A moment hierarchy for spins 1 on a polyhedron of 8 triangles and 6 quadrilaterals

All 12 sites have spin s = 1. H = Σ J Sᵢ·Sⱼ over 24 bonds:
J = 1 on the path 1–2–…–12, 1–3, 1–5, 2–5, 2–10, 3–6, 3–9, 4–6, 5–11, 7–9, 7–11, 7–12, 8–10, 10–12
It has 531,441 states and 8 site symmetries. Enclose its ground-state energy E₀.

Bounds, including those in the coupled state's steps, are rounded outwards (lower ones down, upper ones up). Gaps and percentages come from the printed bounds.

Luttinger–Tisza. As a matrix, J + diag(μ) ⪰ 0 for μ = 1 on {1,4,8,12}, 2 on {2,6,9,11} and 5 on {3,5,7,10}. Then H + ½Σ μSᵢ² is a sum of squares, and E₀ ≥ −½Σ μ s(s+1) = −½(4×1×2 + 4×2×2 + 4×5×2) ≥ −32.000. With s² instead, unentangled states have ⟨H⟩ ≥ −16.000.

Or split H into solvable pieces and their symmetry images, and add up the minima. S(A) sums the spins on the sites A:
  0.5 S₃·S(1,2,9) ≥ −0.5×1×(3 + 1) = −2 [8 images]
  0.25 S(1,2,3)² ≥ 0 [8 images]
Pairs in several pieces get their full J: 2×0.5 = 1 on 1–2, 1–3, 2–3, 2–10 (and pairs equivalent by symmetry). Subtract the squares' s(s+1) terms, 6×2 = 12. So E₀ ≥ −8×2 − 12 = −28. Luttinger–Tisza's optimum would make 0.5 S₃·S(1,2,9) ≈ −3.00, below its minimum.

From above, couple spins of sizes a and b to c (a ⊗ b → c), step by step. In a coupled state Sᵢ acts as gᵢS(A) (projection theorem), with g = 1 at first. Joining A to B adds the energy K times the product S(A)·S(B), where K = Σ J gᵢgⱼ over the bonds between them:
  Align S(1,4) to 2: g = 1/2.
  Align S(2,8,9,11,12) to 5: g = 1/5, inner bonds 2×1×1 = 2.
  Align S(3,5) to 2: g = 1/2.
  S(2,8,9,11,12) with S₁₀, 5 ⊗ 1 → 4: product (20 − 30 − 2)/2 = −6, K = 5×1×(1/5) = 1, energy −6; g scales by (30 − 6)/20 = 6/5 and −1/5.
  S(2,8…12) with S₆, 4 ⊗ 1 → 5: product (30 − 20 − 2)/2 = 4, K = 0, energy 0; g scales by (20 + 4)/30 = 4/5 and 1/5.
  S(2,6,8…12) with S₇, 5 ⊗ 1 → 4: product (20 − 30 − 2)/2 = −6, K = 1×(1/5) + 4×1×(24/125) = 0.968, energy −5.808; g scales by (30 − 6)/20 = 6/5 and −1/5.
  S(1,4) with S(2,6…12), 2 ⊗ 4 → 6: product (42 − 6 − 20)/2 = 8, K = 1×(144/625)×(1/2) + 1×(6/25)×(1/2) = 0.2352, energy 1.8816; g scales by (6 + 8)/42 = 1/3 and 2/3.
  S(1,2,4,6…12) with S(3,5), 6 ⊗ 2 → 4: product (20 − 42 − 6)/2 = −14, K = 4×1×(1/6)×(1/2) + 4×1×(96/625)×(1/2) + 2×1×(4/25)×(1/2) = 1501/1875, energy < −11.207.
So E₀ ≤ 2 − 6 − 5.808 + 1.8816 − 11.207 < −19.133, with S = 4.

Matrix-product states of spin 4 keeping 10, 30, 100 and 161 multiplets (2 s) certify E₀ ≤ −19.715, −19.753, −19.754 and −19.754. From below, minimize ⟨H⟩ over moments that obey ⟨O†O⟩ ≥ 0 for O in a growing span of operators, and two commutator conditions that any ground state meets. Quadratics are Sᵢ·Sⱼ, Sᵢ×Sⱼ and the symmetric traceless tensors SᵢᵃSⱼᵇ (also with i = j). Gaps are relative to the best trial energy, −19.754:
  the identity and the 12 spins, which is Luttinger–Tisza with the best μ (15 moments, <0.1 s): E₀ ≥ −32.000, gap 62%
  + quadratics on the 24 bonds (159 moments, 0.1 s): E₀ ≥ −20.875, gap 5.7%
  + quadratics on 54 pairs within distance 2 (353 moments, 0.3 s): E₀ ≥ −20.272, gap 2.6%
  + quadratics on all 66 pairs (360 moments, 0.4 s): E₀ ≥ −20.214, gap 2.3%
  + ⟨[H, Sᵢ·Sⱼ×Sₖ]⟩ = 0 (360 moments, 0.3 s): E₀ ≥ −20.203, gap 2.3%
  + ⟨[O†, [H, O]]⟩ ≥ 0 (360 moments, 1 s): E₀ ≥ −20.171, gap 2.1%
  + Sᵢ(Sⱼ·Sₖ) and Sᵢ·Sⱼ×Sₖ on connected sites (2567 moments, 13 s): E₀ ≥ −19.814, gap 0.30%
So −1.6512 ≤ E₀/12 ≤ −1.6461. Entanglement gains at least −16 + 19.754 = 3.754, and the enclosure's width, 0.06, is 1.6% of that.

The quadratics gain 11.786 in reaching −20.214. That bound falls to −21.249 (9% of the gain lost) without Sᵢ·Sⱼ, falls to −25.124 (42% of the gain lost) without Sᵢ×Sⱼ and falls to −20.217 (under 1% of the gain lost) without the tensors.

Uncertified mean ⟨Sᵢ·Sⱼ⟩ in the last relaxation (trial state in brackets), for 42 of the 66 pairs:
  distance 1: 0.550 (0.958) on 4 pairs like 1–2, −1.103 (−1.200) on 8 pairs like 1–3, −1.052 (−1.155) on 8 pairs like 2–3, −1.195 (−1.186) on 4 pairs like 2–10
  distance 2: 0.967 (0.999) on 2 pairs like 1–4, 0.623 (0.964) on 4 pairs like 1–6, 0.830 (0.922) on 8 pairs like 1–9
  distance 3: −0.525 (−0.824) on 4 pairs like 1–7
The pieces' gap of 42% arises as the trial state's unrounded correlations give 0.5 S₃·S(1,2,9) ≈ −1.77 against −2 and 0.25 S(1,2,3)² ≈ 0.80 against 0.

With ⟨H⟩ at most the trial energy, quadratics and commutators certify that in any ground state ⟨Sᵢ·Sⱼ⟩, averaged over the 4 pairs like 1–2, is in [−0.723, 0.969], which leaves its sign open. Likewise 0.7 ≤ S(S+1) ≤ 20.3, so the total spin is between 1 and 4.